Li²⁺ in a spherical cavity with a screening cloud: Temple and Lehmann bounds

In atomic units, H = −½∇² − 3/r + 4.5 − 1.5r² acts in the 3D continuum region r < 1, with ψ = 0 at r = 1. The terms after the first two are the potential of a uniform cloud of charge −3 that fills the ball. Enclose E, the second level with ℓ = 3. Levels are counted within that sector.

Bounds, including intermediate ones, are rounded outwards (lower ones down, upper ones up). Gaps and percentages come from the printed numbers.

If E < ρ ≤ E₃, the third level, then (H − E)(H − ρ) ≥ 0. That gives Temple's E ≥ ⟨H⟩ − variance/(ρ − ⟨H⟩) whenever ⟨H⟩ < ρ. The terms 4.5 − 1.5r² are at least 3. Removing the wall at r = 1 lowers every level, to the Coulomb level n = 3 + 3 = 6, so E₃ ≥ −3²/(2·6²) + 3 = 2.875. A share 0.055 of the kinetic energy holds −3/r above its level n = 4, −(9/32)/0.055. The other 0.945 sees the empty cavity, whose third level exceeds 93.81, so E₃ ≥ 0.945·93.81 − (9/32)/0.055 + 3 ≥ 86.53. The tangent 3/r ≤ (27/32)/r² + 8/3 turns the empty cavity's Bessel order 7/2 into 13/4. That function's third positive zero exceeds 13.357, so E₃ ≥ 13.357²/2 − 8/3 + 3 ≥ 89.53. Rounding down, take ρ = 89.

Put r = x and write the radial function as r³ f(x). On 0 < x < 1,
  Hf = [−x f″ − 8f′ − (6 − 9x + 3x³)f]/(2x).
The measure is x⁸ dx, and f needs f(1) = 0. The first three basis functions are
  f₁ = 1 − x,  Hf₁ = 1/x + 15/2 − (9/2)x − (3/2)x² + (3/2)x³
  f₂ = x − x²,  Hf₂ = −4/x + 6 + (15/2)x − (9/2)x² − (3/2)x³ + (3/2)x⁴
  f₃ = x² − x³,  Hf₃ = −9 + 12x + (15/2)x² − (9/2)x³ − (3/2)x⁴ + (3/2)x⁵
i, j | ⟨fᵢ, fⱼ⟩ | ⟨fᵢ, Hfⱼ⟩ | ⟨Hfᵢ, Hfⱼ⟩
1, 1 | 1/495 | 2809/51480 | 90059/40040
1, 2 | 1/660 | 7897/180180 | 301237/137280
2, 2 | 1/858 | 3331/90090 | 18570901/8168160
1, 3 | 1/858 | 36/1001 | 17606593/8168160
2, 3 | 1/1092 | 5053/160160 | 37996177/16336320
3, 3 | 1/1365 | 37827/1361360 | 3960001/1616615

The 2×2 secular equation 1911ε² − 177821ε + 3134844 = 0 has roots 23.630 and 69.422 (rounded up), so E ≤ 69.422. Lehmann's vector, which maximizes the Temple bound, is near
  f = 3f₁ − 2f₂ = 3 − 5x + 2x²,
  Hf = 11/x + 21/2 − (57/2)x + (9/2)x² + (15/2)x³ − 3x⁴,
with ⟨H⟩ = 8147/336 ≈ 24.2470 and variance 56.74. Subtracting 56.74/64.75 ≈ 0.8763 gives E ≥ 23.370.
The 3×3 secular equation ε³ − 215.4032ε² + 11867.97ε − 173343.9 ≈ 0 has roots 23.626, 52.790 and 138.99 (rounded up), so E ≤ 52.790. Lehmann's vector is near
  f = 19f₁ − 45f₂ + 25f₃ = 19 − 64x + 70x² − 25x³,
  Hf = 199/x − 705/2 − 123x + (723/2)x² − (33/2)x³ − 105x⁴ + (75/2)x⁵,
with ⟨H⟩ = 259394/4879 ≈ 53.165 and variance 49.98. Subtracting 49.98/35.84 ≈ 1.395 gives E ≥ 51.77.

More polynomials close the gap, which is given relative to Δ = E₃ − E ≈ 38.9:
functions | Ritz upper | Temple with Ritz's vector | Lehmann lower | gap/Δ | seconds
2 | 70 | −146 | 23 | 1.2 | 0.002
3 | 52.8 | 49.0 | 51.7 | 0.028 | 0.003
4 | 52.75 | 50.70 | 52.12 | 0.016 | 0.005
5 | 52.551 | 52.416 | 52.528 | 5.9e-4 | 0.007
7 | 52.54695 | 52.54584 | 52.54668 | 6.9e-6 | 0.009
9 | 52.54692380 | 52.54692065 | 52.54692301 | 2.0e-8 | 0.01

The lower bound that each floor gives, with three functions (the last is min Hψ/ψ for a polynomial with two nodes):
floor | ρ | Lehmann
free atom | 2.875 | no bound
shared kinetic energy | 86.53 | 51.68
inverse-square tangent | 89.53 | 51.80
local energy | 91.4 | 51.86
At ρ = 89, raising the lower bound from 51.7 to 52.54692301 closes 77% of the 3-function gap.

Local-energy bounds on the lowest level at four values of ℓ:
ℓ | lower | upper
0 | 0.409 | 0.410
1 | 8.319 | 8.320
2 | 15.501 | 15.502
3 | 23.617 | 23.618
So E lies above the lowest levels of ℓ = 0, 1, 2 and 3.